Dicke model of 10 qubits

N = 10 qubits with Pauli matrices X, Y, Z couple to an untruncated mode through q = a + a† and y = ΣXᵢ/√N. In units of a's quantum,
H = a†a + 0.75ΣZᵢ + 0.5qy.
Enclose the ground energy E over all spin sectors, and ⟨q²⟩.

Bounds and percentage ranges are rounded outwards (lower ends down, upper ends up), and product states' energies are rounded up. Gaps and percentage errors come from the printed numbers.

With |A|² = A†A, a†a = |a − a†|²/4 + q²/4 − 1/2, so the commuting coordinates x = (q, y) have the potential xᵀKx/4, with K = [1, 1; 1, 0]. The qubits' splitting is Δ = 1.5. If their total spin were an oscillator (Holstein–Primakoff), the squared frequencies would be the eigenvalues of diag(1, 1.5)(K + diag(0, 1.5)), so z² − 3.25z + 0.75 = 0 and z ≈ 0.250, 3.00. The unrounded roots estimate E as (Σ√z − 2.5)/2 − 7.5 ≈ −7.63397. A product state with ⟨X⟩ = 0, and each mode in its best Gaussian state, gives E ≤ −7.5000. Ritz's method on 891 permutation-symmetric states about it gives E ≤ −7.6287, a gain of C ≈ 0.129.

From below, subtract |A|²/4 for one operator A on each mode and each qubit, as if the ground state were a Gaussian in x.
For a: A = (a − a†) + 0.84q + 0.45y. Its commutator leaves (0.84 − 1)/2 = −0.08.
For a qubit: A = −icY + 1.25(X − y/√10) + (0.54q + 1.16y)/√10. Its own X has the weight 1.25 + (1.16 − 1.25)/10 = 1.241, so c = 1.5/1.241 ≈ 1.2087 makes the commutator supply 0.75Z. In the sum over the group, Σ(X − y/√N)² = N − y² and its cross terms cancel, so the group costs 10(c² + 1.25²)/4 ≤ 7.5587.
Let W's rows be the linear forms in x that end each A. What is left of K is
K + diag(0, 1.25²) − WᵀW = [0.0028, −0.0044; −0.0044, 0.0144].
That is positive semidefinite, with the nonzero pivots 0.0028, 0.0075, so E ≥ −0.08 − 7.5587 = −7.6387.

With more digits, and with parts of W left out:
restriction | lower bound | gap/C | time
no x in the mode's A (adiabatic) | −8.001 | 2.9 | 10 ms
W diagonal | −8.179 | 4.3 | 10 ms
no q in the qubits' A | −7.803 | 1.4 | 10 ms
no y in the mode's A | −7.707 | 0.61 | 10 ms
no restriction | −7.6308 | 0.016 | 10 ms
The oscillator estimate is too low by 2.4% to 4.1% of C.

Re-optimized squares give H + 0.05q² ≥ −7.5606 and H − 0.01q² ≥ −7.6469. Subtracting E ≤ −7.6287 and dividing shows 1.362 ≤ ⟨q²⟩ ≤ 1.82 in the ground state, where a's vacuum has 1.

With one thing changed, and C taken afresh in each row:
change | product state's ⟨X⟩ | its energy | oscillator estimate | E | gap/C
mode–qubit couplings × 0.25 | 0 | −7.5000000 | −7.5063325 | [−7.5063289, −7.5063264] | 4.0e-4
× 0.5 | 0 | −7.500000 | −7.526418 | [−7.526343, −7.526302] | 0.0016
× 0.75 | 0 | −7.50000 | −7.56449 | [−7.56397, −7.56366] | 0.0049
× 1.5 | 0.745 | −8.124 | unstable | [−8.414, −8.240] | 1.5
× 2 | 0.927 | −11.406 | unstable | [−11.623, −11.437] | 6.0
each N × 4 | 0 | −30.00000 | −30.13397 | [−30.13312, −30.13250] | 0.0047
each N × 20 | 0 | −150.00000 | −150.13397 | [−150.13381, −150.13366] | 0.0011